The spin of two strongly repelling electrons on a seven-site cluster with 13 bonds

The seven sites have one orbital each, and the 13 bonds are 1–2–…–7, 1–7, 2–6, 3–6, 3–7, 4–6, 4–7 and 5–7. The Hamiltonian is H = −t Σ hᵢⱼ + U Σ nᵢ↑nᵢ↓, where hᵢⱼ = Σσ (c†ᵢσ cⱼσ + h.c.) hops along a bond. Here t = −1, so energies are in units of |t|.

This finite Hubbard model holds two electrons, and E(S) is its lowest energy with total spin S. Which spin does the ground state have at large U, and from which U on can that be proved?

Each U that suffices for the proof is rounded up, as are bounds marked ≤, and any U up to which a trial state wins is rounded down. Ratios and percentages come from the printed numbers.

The one-electron levels are −2.2342, −1.5372, −1.1846, −0.3877, 0.3008, 1.0578 and 3.9853. The fully polarized state fills the lowest two, for an energy of −3.7714 at any U. Let T be the hopping, P project on states with no doubly occupied site, and Q = 1 − P. At U = ∞ only PTP is left.

S | multiplets in P | in Q | lowest of T | lowest of PTP
0 | 21 | 7 | −4.4684 | −3.74510
1 | 21 | 0 | −3.7714 | −3.77143

The triplet wins at U = ∞, and since that state feels no repulsion, its energy E* ≈ −3.77143 is an upper bound at every U. For another spin, let γ be the height of PTP above E*, and κ the depth of T below E*, so that Q(H − E*)Q ≥ U − κ. With B = QTP, the Schur complement shows that this spin lies above E* once U > κ + ‖B(PTP − E*)⁻¹B†‖, and more crudely once U > κ + ‖B‖²/γ. For S = 0 the crude value is about 0.6970 + 16.59/0.02633. Keeping all of QHQ gives the exact U at which the spin passes E*. Each value is rounded up and verified (0.01 s in all), and covers every larger U.

S | κ | γ | ‖B‖² | U that suffices: crude | with the resolvent | with all of QHQ
0 | 0.6970 | 0.02633 | 16.59 | 631 | 66.3 | 61.9

So the ground state is a triplet for every U ≥ 61.9. The crude test asks for 10 times that, and the resolvent for 1.07 times. Trial states show where full polarization fails. Moving the top electron to the lowest orbital with its spin reversed gains 0.6970, and costs U times the double occupancy Σ⟨nᵢ↑⟩⟨nᵢ↓⟩ = 0.205×0.205 + 0.248×0.248 + 0.163×0.163 + 0.021×0.021 + 0.032×0.032 + 0.066×0.066 + 0.264×0.264 ≈ 0.206. A Gutzwiller factor g on the doubly occupied amplitudes trades one for the other.

g | ⟨T⟩ − E* ≤ | double occupancy ≤ | beats E* for U <
1 | −0.6969 | 0.20565 | 3.38
0.7 | −0.6046 | 0.11258 | 5.37
0.5 | −0.4253 | 0.06079 | 6.99
0.3 | −0.1430 | 0.02277 | 6.28
0.2 | 0.0358 | 0.01025 | never

The best state with one reversed spin beats E* up to U = 61.7. The threshold for full polarization therefore lies between 61.7 and 61.9. The table's best Gutzwiller state gets to 11% of the latter. Uncertified values of E(S) − E*, for the spins that depend on U, are:

U | S = 0
2 | −0.412
5 | −0.232
10 | −0.122
20 | −0.052
50 | −0.006
100 | 0.010
200 | 0.018

Other electron numbers N < 7 go the same way.

N | E* | other S | κ | γ | ‖B‖² | U with the resolvent | with all of QHQ
3 | −4.9560 (S = 3/2) | 1/2 | 1.0496 | 0.1191 | 18.20 | 30.2 | 25.7
4 | −5.4996 (S = 1) | 0 | 2.0432 | 0.1821 | 23.14 | 37.2 | 32.2
4 | the same | 2 | −0.1559 | 0.1559 | 0.00 | 0 | 0
5 | −5.2910 (S = 3/2) | 1/2 | 3.4364 | 0.2703 | 23.97 | 35.7 | 30.4
5 | the same | 5/2 | −0.2481 | 0.2481 | 0.00 | 0 | 0
6 | −3.9853 (S = 3) | 0 | 5.9267 | 0.5467 | 26.71 | 29.2 | 22.2
6 | the same | 1 | 5.1298 | 0.1824 | 23.42 | 43.6 | 37.3
6 | the same | 2 | 3.2918 | 0.0603 | 16.79 | 74.8 | 70.7